Quantum Max Cut on a tree with 8 vertices

On 8 qubits, hᵢⱼ = (1 − SWAPᵢⱼ)/2 projects on a singlet. Bound the top eigenvalue λ of Σ hᵢⱼ over the 7 edges 1–2, 2–3, 2–6, 4–5, 5–6, 6–7, 7–8.

Bounds are rounded outwards (lower ones down, upper ones up). Percentages come from the printed bounds, and the share of λ that the matching achieves is rounded down.

Any state's score bounds λ from below. A maximum cut, {1,3,4,6,8} | {2,5,7}, takes every edge, and scores 7/2 as a product state. Singlets on the matching 2–6, 4–5, 7–8 leave 1/4 on the other edges, and score 3 + 4/4 = 4.

From above, a star of d edges has Σh ≤ (d+1)/2, so the positive parts of 2⟨h⟩ − 1 form a fractional matching. Its dual, yᵢ + yⱼ ≥ 1 with y = 1 on {2,5,7} (0 elsewhere), gives λ ≤ (7 + 3)/2 = 5.

Squares of Hermitian operators are nonnegative, and expand by h² = h and {hᵢⱼ, hᵢₖ} = (hᵢⱼ + hᵢₖ − hⱼₖ)/2. Images are under the 4 symmetries generated by (1 3) and (4 8)(5 7).
  (2 − (h₁₂ + h₂₃ + h₂₆))² = 4 − 2(h₁₂ + h₂₃ + h₂₆) − 0.5(h₁₃ + h₁₆ + h₃₆), weight 3
  (3 − 2(h₄₅ + h₅₆))² = 9 − 6(h₄₅ + h₅₆) − 2h₄₆, weight 1, 2 images
The weighted sum is ≥ 0, with constant 3×4 + 2×9 = 30. Dropping non-edges, each coefficient of −h should reach 6:
  1–2, 2–3: 3×2 = 6
  2–6: 3×2 = 6
  4–5, 7–8: 6
  5–6, 6–7: 6
So λ ≤ 30/6 = 5.

Diagonalization certifies 4.84025 ≤ λ ≤ 4.84026. Measured from the lower end, the stars are 3.3% off and these squares 3.3%. At level k of a hierarchy, a semidefinite program finds the best sum of squares of degree-k polynomials in Paulis or swaps:
  Pauli level 1 (14 moments): λ ≤ 7.0001, 45% off
  swap level 1 (89 moments): λ ≤ 4.8716, 0.65% off
  Pauli level 2 (89 moments): λ ≤ 4.8451, 0.10% off
  swap level 1 plus products of two edges (112 moments): λ ≤ 4.84037, 0.0025% off

Uncertified ⟨h⟩ at swap level 1 (in brackets, the top eigenstate), for one edge of each symmetry class: 0.70 (0.70) on 1–2, 0.57 (0.54) on 2–6, 0.85 (0.87) on 4–5, 0.60 (0.58) on 5–6.

Total spin 4 scores 0. For each lower total spin S, the top eigenvalue, and its bound from swap level 1 with ⟨hS²⟩ = S(S+1)⟨h⟩ imposed:
  S = 3, irrep [7,1], dimension 8 − 1 = 7: x/2 ≈ 2.347, where x⁴ − 10x³ + 32x² − 35x + 8 = 0; bound 2.347
  S = 2, irrep [6,2], dimension 28 − 8 = 20: 3.720; bound 3.852
  S = 1, irrep [5,3], dimension 56 − 28 = 28: 4.840; bound 4.869
  S = 0, irrep [4,4], dimension 70 − 56 = 14: x/2 ≈ 4.596, where x² − 13x + 35 = 0; bound 4.608
Only S = 1 has a bound reaching λ.

By the printed squares alone, the matching achieves 4/5 ≥ 80.0% of λ.